A correlation in the attractive lattice gas on the hyperkagome lattice

The infinite hyperkagome lattice has sites A to F in each cell (x,y,z). The bonds are A–B(1,0,0), A–C, A–D, A–F(0,0,−1), B–C, B–E, B–F(−1,0,−1), C–D, C–E, D–E(0,−1,0), D–F, E–F(0,1,0) and their translates, where a bare letter means cell 0. Each site holds n = 0 or 1 particles. The Boltzmann weight has a factor (3/2)^(nᵢnⱼ) for each bond and (1/2)^nᵢ for each site. Bound ⟨nᵢnⱼ⟩ on sites C and E, averaged over the lattice's symmetries, in any periodic Gibbs state.

Bounds are rounded outwards (lower ones down, upper ones up), and the gaps between them come from the printed numbers.

Averaging over lattice symmetries keeps a state Gibbs. In a Gibbs state any finite set of free sites has Boltzmann probabilities given its boundary (the Dobrushin–Lanford–Ruelle equations), but the boundary's distribution is unknown. So any quantity's average lies between its least and greatest conditional mean, and terms that average to zero by symmetry may be added to it first. The tables give these conditional means, with one boundary state for each distinct row of means, and in each ⟨X⟩ is the wanted average.

Let site 0 = A be free, with the boundary 1 = B(1,0,0), 2 = C, 3 = D, 4 = F(0,0,−1). Take X = (n₀n₁ + n₀n₂ + n₀n₃ + n₀n₄)/4, Y = n₀, V = (n₁ + n₂ + n₃ + n₄)/4 and W = (n₁n₄ + n₂n₃)/2. By symmetry ⟨Y⟩ = ⟨V⟩ and ⟨X⟩ = ⟨W⟩.
boundary | odds 0:1 | X | Y | V | W | X + (15/11)(Y − V) | X + (17/16)(Y − V) + (7/32)(X − W)
0000 | 2:1 | 0 | 1/3 | 0 | 0 | 0.455 | 17/48
0001 | 4:3 | 3/28 | 3/7 | 1/4 | 0 | 0.351 | 0.320
0011 | 8:9 | 9/34 | 9/17 | 1/2 | 0 | 0.305 | 0.354
0110 | 8:9 | 9/34 | 9/17 | 1/2 | 1/2 | 0.305 | 0.244
0111 | 16:27 | 81/172 | 27/43 | 3/4 | 1/2 | 144/473 | 0.335
1111 | 32:81 | 81/113 | 81/113 | 1 | 1 | 0.331 | 0.354
X + (15/11)(Y − V) is least at 0111, so ⟨X⟩ ≥ 144/473. X + (17/16)(Y − V) + (7/32)(X − W) is greatest at 0000, so ⟨X⟩ ≤ 17/48.

Let sites 0 = A and 1 = B(1,0,0) be free, with the boundary 2 = C, 3 = D, 4 = F(0,0,−1), 5 = C(1,0,0), 6 = E(1,0,0). Take X = n₀n₁, Y = (n₀ + n₁)/2, V = (n₂ + n₃ + n₄ + n₅ + n₆)/5 and W = (n₀n₄ + n₁n₄)/2. By symmetry ⟨Y⟩ = ⟨V⟩ and ⟨X⟩ = ⟨W⟩.
boundary | odds 00:01:10:11 | X | Y | V | W | X + (15/31)(Y − V) + (1/7)(X − W) | X + (5/12)(Y − V) + (13/87)(X − W)
00000 | 8:4:4:3 | 3/19 | 7/19 | 0 | 0 | 0.359 | 0.335
00001 | 16:12:8:9 | 1/5 | 19/45 | 1/5 | 0 | 0.336 | 0.322
00011 | 32:36:16:27 | 9/37 | 53/111 | 2/5 | 0 | 2533/8029 | 0.312
00100 | 32:24:24:27 | 27/107 | 51/107 | 1/5 | 51/107 | 0.354 | 0.334
00101 | 64:72:48:81 | 81/265 | 141/265 | 2/5 | 141/265 | 0.337 | 0.327
00111 | 128:216:96:243 | 243/683 | 399/683 | 3/5 | 399/683 | 0.316 | 0.315
01001 | 32:24:24:27 | 27/107 | 51/107 | 2/5 | 0 | 0.325 | 0.322
01011 | 64:72:48:81 | 81/265 | 141/265 | 3/5 | 0 | 0.316 | 0.323
01101 | 128:144:144:243 | 243/659 | 387/659 | 3/5 | 387/659 | 0.331 | 0.331
01111 | 256:432:288:729 | 0.4276 | 99/155 | 4/5 | 99/155 | 0.319 | 0.329
11011 | 128:144:144:243 | 243/659 | 387/659 | 4/5 | 0 | 0.318 | 0.335
11111 | 512:864:864:2187 | 0.49401 | 0.68918 | 1 | 0.68918 | 0.316 | 0.33534
X + (15/31)(Y − V) + (1/7)(X − W) is least at 00011, so ⟨X⟩ ≥ 2533/8029. X + (5/12)(Y − V) + (13/87)(X − W) is greatest at 11111, so ⟨X⟩ ≤ 0.3354.

Let sites 0 = F(0,0,−1), 1 = A and 2 = B(1,0,0) be free, with the boundary 3 = D(0,0,−1), 4 = E(0,−1,−1), 5 = C, 6 = D, 7 = C(1,0,0), 8 = E(1,0,0). Take X = (n₀n₁ + n₀n₂ + n₁n₂)/3, Y = (n₀ + n₁ + n₂)/3, V = (n₃ + n₄ + n₅ + n₆ + n₇ + n₈)/6 and W = (n₃n₄ + n₅n₆ + n₇n₈)/3. By symmetry ⟨Y⟩ = ⟨V⟩ and ⟨X⟩ = ⟨W⟩.
boundary | X | Y | V | W | X + (19/52)(Y − V) − (1/64)(X − W) | X + (20/63)(Y − V) + (1/59)(X − W)
000000 | 51/259 | 107/259 | 0 | 0 | 0.345 | 0.331
000001 | 29/125 | 0.454 | 1/6 | 0 | 0.333 | 0.327
000011 | 0.267 | 0.494 | 1/3 | 1/3 | 0.327 | 0.317
000101 | 137/505 | 0.495 | 1/3 | 0 | 0.326 | 0.327
000111 | 79/255 | 0.535 | 1/2 | 1/3 | 0.323 | 0.321
001111 | 0.3517 | 0.5747 | 2/3 | 2/3 | 0.323 | 0.317
010101 | 0.3147 | 0.5359 | 1/2 | 0 | 0.3229 | 0.331
010111 | 0.3569 | 0.5758 | 2/3 | 1/3 | 0.323 | 0.328
011111 | 0.4023 | 0.6152 | 5/6 | 2/3 | 0.327 | 0.329
111111 | 0.4507 | 0.6539 | 1 | 1 | 0.333 | 0.3315
X + (19/52)(Y − V) − (1/64)(X − W) is least at 010101, so ⟨X⟩ ≥ 0.3229. X + (20/63)(Y − V) + (1/59)(X − W) is greatest at 111111, so ⟨X⟩ ≤ 0.3315.

Using every such identity gives a linear program for the boundary states' probabilities. Each row below adds one set of free sites, which replaces any that it contains. Gaps are relative to |⟨nᵢnⱼ⟩|, which is 0.326 at the last row's midpoint.
region added | unknowns | ⟨nᵢnⱼ⟩ ≥ | ⟨nᵢnⱼ⟩ ≤ | gap | time
each single site | 7 | 0.304 | 0.354 | 15% | 0.01 s
A, B(1,0,0) | 20 | 0.320 | 0.332 | 3.7% | 0.01 s
F(0,0,−1), A, B(1,0,0) | 16 | 0.3230 | 0.3315 | 2.6% | 0.01 s
A, C, B(1,0,0) | 52 | 0.3230 | 0.3292 | 1.9% | 0.04 s
A, C, D, B(1,0,0) | 128 | 0.3249 | 0.3264 | 0.46% | 0.1 s
F(0,0,−1), A, C, D, B(1,0,0) | 76 | 0.3250 | 0.3263 | 0.40% | 0.04 s
F(0,0,−1), A, B, C, E, B(1,0,0) | 348 | 0.32543 | 0.32570 | 0.083% | 0.7 s
F(0,0,−1), A, B, C, D, E, B(1,0,0) | 528 | 0.32543 | 0.32570 | 0.083% | 2 s
F(0,0,−1), A, C, A(1,0,0), B(1,0,0), C(1,0,0), D(1,0,0), B(2,0,0) | 1,584 | 0.32545 | 0.32567 | 0.067% | 39 s

In row 6, the range is [0.2372, 0.4033] from one region and its own symmetries alone, [0.3250, 0.3271] with identities between single sites and [0.3250, 0.3263] with those between pairs. The largest shifts, in total variation, that each neighbour alone can cause in a site's distribution sum to as much as 4×12/119 ≈ 0.403, so Dobrushin's criterion proves the Gibbs state unique. With the weight (3/2)^(nᵢnⱼ) changed to w^(nᵢnⱼ), row 6 gives [0.1523, 0.1524] at w = 8/7, [0.1925, 0.1928] at w = 5/4, [0.6764, 0.6774] at w = 2 and [0.9422, 0.9424] at w = 3.